The π population of C1 in formaldazine from energy bounds alone

Formaldazine, C₂H₄N₂, is the planar all-trans zigzag CH₂–N–N–CH₂, numbered 1 to 4 in that order. Its chain bonds lie in the yz plane at ±30° to +y, with the even atoms towards +z, and all its angles are 120°. Its bonds, and their symmetric copies, are C1–N2 = 1.27, N2–N3 = 1.37 and C–H = 1.09 Å. Ĥ is the Coulomb Hamiltonian of 4 π electrons (26 more are frozen) in 4 orbitals: π₁² π₂² of Hartree–Fock (RHF) in cc-pVDZ, and the 2 virtual π combinations closest to the STO-3G space. Its rounded integrals define a finite-basis problem, not the continuum one. Energies are in mEh, with totals counted from E(RHF) = −186.895 Eh. The Fock levels are π₁ −539 (36% each on N2 and N3), π₂ −380 (29% each on C1 and C4), π₃ 194 (36% each on C1 and C4) and π₄ 332 (29% each on N2 and N3). Percentages are uncertified weights of orbitals on atoms and, below, of vectors in excitations i → a of the RHF determinant (only the largest are listed).

ψ is the lowest of 12 ¹Ag states (in C₂h), and A is the π population of C1, the number of electrons in its atomic orbital, averaged over its C₂h images. Operators are projected on these states. Atomic orbitals are the valence STO-3G functions, projected on the active orbitals and Löwdin-orthogonalized. Enclose ⟨A⟩ in ψ from the concavity of the lowest energy of Ĥ + λA, using a sharp floor under the second level and these trial states, found anew at each λ in fixed orbitals: Ritz vectors in the Hartree–Fock determinant's Krylov spaces. Bounds are rounded outwards. Widths are taken from the printed bounds; other table entries, intermediate steps and diagnostics use unrounded values.

As exceptions, the worked example's bounds on ⟨A⟩, its δ, each λ* and ratios quoted in the text come from the printed numbers. The Ritz bound U is rounded up, and Temple's L down.

Shell by shell, RHF gives 2×0.1443 (π₁) + 2×0.2933 (π₂) ≈ 0.875. A's spectrum lies between A₋ = 0 and A₊ = 2. With ψ as a trial state, the lowest ¹Ag level of Ĥ + λ(A − 0.88) obeys E₀(λ) ≤ E₀(0) + λ(⟨A⟩ − 0.88). So ⟨A⟩ is enclosed by a Ritz bound U ≥ E₀(0) and Temple's L = E − σ²/(β − E) ≤ E₀(±λ), where E and σ are a trial state's mean energy and spread. β is the second level (at λ = 0, 26% π₂² → π₃²) rounded down, and is proved by an untimed Cholesky factorization after lifting the lowest state. λ is in mEh.

Krylov 2 (2 functions) has U = −54.8. At λ = 200, L = −60.99 − 78.021²/(325 + 60.99) ≈ −76.8, so ⟨A⟩ ≥ 0.88 + (−76.8 + 54.8)/200 ≈ 0.77. At λ = −200, L = −66.79 − 86.844²/(283 + 66.79) ≈ −88.4, so ⟨A⟩ ≤ 0.88 + (−54.8 + 88.4)/200 ≈ 1.05.
λ | E | σ | β | L | ⟨A⟩
−1000 | −257.6 | 290 | 116 | −482.4 | ≤ 1.31
−500 | −115.2 | 142 | 243 | −171.7 | ≤ 1.12
−200 | −66.8 | 86.8 | 283 | −88.4 | ≤ 1.05
−100 | −58.6 | 76.5 | 295 | −75.2 | ≤ 1.09
−50 | −56.2 | 73.2 | 301 | −71.2 | ≤ 1.21
0 | −54.8 | 71.4 | 306 | −69.0 | –
50 | −54.7 | 70.9 | 311 | −68.5 | ≥ 0.60
100 | −55.6 | 71.8 | 316 | −69.6 | ≥ 0.73
200 | −61.0 | 78.0 | 325 | −76.8 | ≥ 0.77
500 | −102.1 | 128 | 334 | −140.0 | ≥ 0.70
1000 | −232.2 | 279 | 196 | −414.6 | ≥ 0.52

Summed over excited states, the uncertified curvature −E₀″(0) is χ = 2×0.355²/536 (58% π₁ → π₃) + 2×0.105²/627 (46% π₂ → π₄) + … ≈ 0.000515. If the uncertainty δ = U − L(0) = 14.2 and χ stayed constant, ±λ would give a width of 2δ/λ + χλ, which is least, 0.24, at λ* = √(28.4/0.000515) ≈ 230. Of the actual 0.28, rounding aside, about 46% comes from the errors of L, 37% from curvature and the rest from the error of U. Upper bounds E cannot replace L: doing so at λ = ±20 would claim [0.8906, 0.8997], and miss the true 0.9021.

For each trial space, trying round λ in a range set by λ*, the excitation gap and A's spread, and with the width in units of 0.0270, the distance from RHF's 0.8751 to the uncertified true 0.9021:
trial | dimension | ms each | δ | λ* | best λ tried | lower | upper | width
RHF | 1 | <0.1 | 150 | 760 | ±500 | 0.2 | 1.8 | 59
Krylov 2 | 2 | 0.1 | 14 | 230 | ±200 | 0.77 | 1.05 | 10
Krylov 4 | 4 | 0.2 | 0.14 | 23 | ±20 | 0.890 | 0.915 | 0.93

From Krylov 2 to Krylov 4, δ shrinks 100-fold and the width 11-fold. The RHF value, 0.8751, is first excluded by Krylov 4, and that proves that correlation in this space raises ⟨A⟩ by 0.014 to 0.040. Of the uncertified shift, 0.0270, changes of occupation (chiefly π₁ −0.059, π₂ −0.094, π₃ +0.091 and π₄ +0.063) supply 0.0091. The other 0.0179 is off-diagonal, A_pq times the density matrix, with its largest term from π₁–π₃ (2×0.227×0.0352 ≈ 0.016).

Varying N2–N3, with new orbitals, Krylov 4 gives:
N2–N3 | RHF value | β − U | δ | λ | lower | upper
1.20 Å | 0.883 | 337 | 0.39 | ±50 | 0.888 | 0.928
1.37 Å | 0.875 | 365 | 0.14 | ±20 | 0.890 | 0.915
1.50 Å | 0.874 | 389 | 0.087 | ±20 | 0.893 | 0.913
1.60 Å | 0.876 | 405 | 0.067 | ±20 | 0.896 | 0.914